Quenched free energy of a disordered mixture of dimers and trimers on a chain

Rods of two and three sites cover part of an infinite chain without overlapping. A step adds a site, with weight u if a dimer starts there, v if a trimer does, or w if it is empty. Steps are independently of type A with w = 1 or B with w = 4, with probabilities 4/5 and 1/5, and u = 1 and v = 1 throughout. Bound γ = lim ⟨ln Z⟩/N = −βf per step.

Bounds are rounded outwards (lower ones down, upper ones up), and the gaps between them come from the printed numbers.

The state is how many further sites are already covered, 0, 1 or 2. From the old state (row) to the new (column), the transfer matrices are A = [1 1 1; 1 0 0; 0 1 0] and B = [4 1 1; 1 0 0; 0 1 0].

By Jensen, averaging Z itself bounds γ from above: (4/5)A + (1/5)B = [8 5 5; 5 0 0; 0 5 0]/5 has the characteristic polynomial 5λ³ − 8λ² − 5λ − 5 and top eigenvalue 2.2442, so γ ≤ 0.8084. Multiplying each type's matrix by some c > 0 only adds ⟨ln c⟩ to γ, but can improve this annealed bound (Morita). Annealing shifts the types' frequencies to 0.645 and 0.355, and c = (2, 1) counters that. It gives [12 9 9; 9 0 0; 0 9 0]/5, with eigenvalue 3.7011, and subtracting (4/5) ln 2 leaves γ ≤ 0.7542. Such weights on runs of 2, 3 and 4 steps give 0.753537, 0.7535270 and 0.7535251. From below, ln Z is convex in the entries' logarithms, so each entry may be replaced by its geometric mean: [1.3195 1 1; 1 0 0; 0 1 0] has eigenvalue 2.0468, and γ ≥ 0.7162.

End the product of matrices with the column e = (2, 1, 1), which doesn't change γ. A step M after the k steps W multiplies Z by a weighted mean of the ratios of WMe's components to We's, whatever came earlier. So the mean logarithms of the least and greatest ratio bound γ.
k = 0: Ae = (4, 2, 1): 1 to 2; Be = (10, 2, 1): 1 to 5. So ln 1 ≤ γ ≤ (4/5) ln 2 + (1/5) ln 5, or 0.000 ≤ γ ≤ 0.877.
k = 1: AAe = (7, 4, 2): 7/4 to 2; ABe = (13, 10, 2): 2 to 5; BAe = (19, 4, 2): 19/10 to 2; BBe = (43, 10, 2): 2 to 5. So (16/25) ln(7/4) + (1/5) ln 2 + (4/25) ln(19/10) ≤ γ ≤ (4/5) ln 2 + (1/5) ln 5, or 0.599 ≤ γ ≤ 0.877.
k = 2: AAAe = (13, 7, 4): 7/4 to 2; AABe = (25, 13, 10): 13/4 to 5; ABAe = (25, 19, 4): 19/10 to 2; ABBe = (55, 43, 10): 55/13 to 5; BAAe = (34, 7, 4): 7/4 to 2; BABe = (64, 13, 10): 13/4 to 5; BBAe = (82, 19, 4): 19/10 to 2; BBBe = (184, 43, 10): 184/43 to 5. So 0.707 ≤ γ ≤ 0.877.
k = 3: AAAAe = (24, 13, 7): 7/4 to 13/7; AAABe = (48, 25, 13): 13/4 to 48/13; AABAe = (48, 25, 19): 19/10 to 25/13; AABBe = (108, 55, 43): 55/13 to 108/25; ABAAe = (45, 34, 7): 7/4 to 9/5; ABABe = (87, 64, 13): 13/4 to 87/25; ABBAe = (105, 82, 19): 19/10 to 21/11; ABBBe = (237, 184, 43): 184/43 to 237/55; BAAAe = (63, 13, 7): 7/4 to 13/7; BAABe = (123, 25, 13): 13/4 to 123/34; BABAe = (123, 25, 19): 19/10 to 25/13; BABBe = (273, 55, 43): 55/13 to 43/10; BBAAe = (147, 34, 7): 7/4 to 147/82; BBABe = (279, 64, 13): 13/4 to 279/82; BBBAe = (351, 82, 19): 19/10 to 351/184; BBBBe = (789, 184, 43): 184/43 to 43/10. So 0.707 ≤ γ ≤ 0.762.

Gaps are relative to the plain annealed bound's excess over the last row's midpoint, 0.0549.
k | sequences | γ ≥ | γ ≤ | gap | time
3 | 16 | 0.707 | 0.762 | 100% | <0.01 s
4 | 32 | 0.749 | 0.762 | 24% | <0.01 s
5 | 64 | 0.7513 | 0.7585 | 13% | <0.01 s
6 | 128 | 0.7513 | 0.7540 | 4.9% | <0.01 s
7 | 256 | 0.75335 | 0.75393 | 1.1% | <0.01 s
8 | 512 | 0.75342 | 0.75372 | 0.55% | <0.01 s
10 | 2,048 | 0.753517 | 0.753544 | 0.049% | <0.01 s
12 | 8,192 | 0.7535198 | 0.7535252 | 0.0098% | 0.04 s
14 | 32,768 | 0.75352389 | 0.75352436 | 0.00086% | 0.2 s

The periodic chain AABAA = [25 23 13; 13 12 7; 10 9 5] grows at 0.7483 per step, below γ. Long pure stretches, with eigenvalues 1.839287 and 4.287625, give 0.7786, above γ.